Ground-state energy of a 3:2 mixture of vortices with Z = 1 and 8 in 2 dimensions

Classical vortices of the species P and Q, with charges Z = 1 and 8, fill a plane in the proportions 3:2. The pair energy is −Z_i Z_j ln r. A rigid background of charge density −1 neutralizes them, so a formula unit takes the area 19. Bound E₀, the infimum of the energy per formula unit P₃Q₂ over all periodic arrangements, with any cell.

Bounds are rounded outwards (lower ones down, upper ones up). Gaps and other differences come from the printed bounds.

Spread each charge over a disc of radius a. That can only lower the repulsions, and the smeared system's field energy is nonnegative. Undoing the self-energy and the change in the background's attraction leaves (Z²/2)(ln a − 1/4) − πZa²/4 per particle (Onsager, Lieb and Narnhofer). With one radius for all, the best area is ΣZ²/ΣZ = 131/19, so a = 1.481 and E₀ ≥ −23.39 (bounds use the unrounded a). It's better to let each cover just the background that it neutralizes, which gives Z²(½ ln a − 3/8):
species | a | bound per particle | number
P | 0.56419 | −0.661183 | 3
Q | 1.5958 | −9.044614 | 2
The sum is E₀ ≥ −20.0728.

Neutral crystals can coexist as thick slabs, and their energies add. The table gives Ewald energies per particle. It has the pure crystals and the best compounds tried (overall or for this composition), whose free parameters are tuned within a range.
formula | structure type | if unmixed | change | value, at most
P | triangular | – | – | −0.660558
Q | triangular | – | – | −9.004693
PQ | checkerboard | −4.832626 | 0.0026 | −4.830004
PQ₂ | double rows (b/a = 3.74) | −6.223315 | 0.0028 | −6.220516
PQ₂ | snub square | −6.223315 | 0.0037 | −6.219653
P₆Q | triangles in triangles | −1.852577 | −0.0044 | −1.856996
The lowest combination with the right composition is (3/2) Q + (1/2) P₆Q, with E ≤ −20.0065. Here P₆Q is p6mm with a = 4.021, Q at (0, 0), P at (0.422, 0.844). This state is 0.0663 above the better smearing bound. Overlaps account (from unrounded values) for 0.2% (P–P), 1.0% (P–Q) and 11.4% (Q–Q), and field energy for the rest.

More generally, replace each pair energy by a smooth h_ij(r) that is no larger. If the matrix of Fourier transforms ĥ_ij(k) is positive semidefinite, the sum of h over all pairs and self-pairs is a sum of squares over k, so keeping k = 0 alone gives E₀ ≥ [Σ n_i n_j ∫(h_ij − v_ij)/19 − Σ n_i h_ii(0)]/2, where n = 3, 2 and v_ij is the true pair energy. A semidefinite program takes h_ij as a Gaussian-smoothed pair energy plus a polynomial in r² times a Gaussian, and interval arithmetic verifies it. Its dual is the relaxed optimum, a set of neighbour shells (uncertified, and counted only above 0.02 neighbours) that no crystal need have. The uniform discs aren't among these functions, which is why a low degree can do worse. The table has the nearest shell of each kind of pair. Gaps are relative to ΣZ² = 131, the coupling of a formula unit.
method | P around P | Q around P | Q around Q | lower bound | gap | seconds (per Gaussian width)
one radius | – | – | – | −23.39 | 2.6% | –
own radii | – | – | – | −20.0728 | 0.051% | –
degree 3 | 6.9 at 1.11 | – | – | −20.402 | 0.30% | 0.7
degree 7 | 1.13 at 1.04 | 3.17 at 2.08 | 4.53 at 3.11 | −20.0678 | 0.047% | 1.4
degree 15 | 1.22 at 1.05 | 3.06 at 2.07 | 4.29 at 3.10 | −20.0500 | 0.033% | 2.2
degree 25 | 1.31 at 1.06 | 3 at 2.07 | 4.3 at 3.09 | −20.0487 | 0.032% | 3.2
So −20.0487 ≤ E₀ ≤ −20.0065. For comparison, Q has 6 Q around Q at 3.04; P₆Q has 2 P around P at 1.07, 2 Q around P at 2.08 and 6 Q around Q at 4.02.

Do the species mix? For one species with Z = 1 at density 1, the same method proves an energy ε of at least −0.6605588 per particle. By scaling, a fully separated state, whatever its crystals, has E ≥ Σ n Z²(ε + ¼ ln Z) ≥ −19.9911, and the pure crystals above give E ≤ −19.9910. The combination above is lower, so mixing saves between 0.0154 and 0.0577 per formula unit.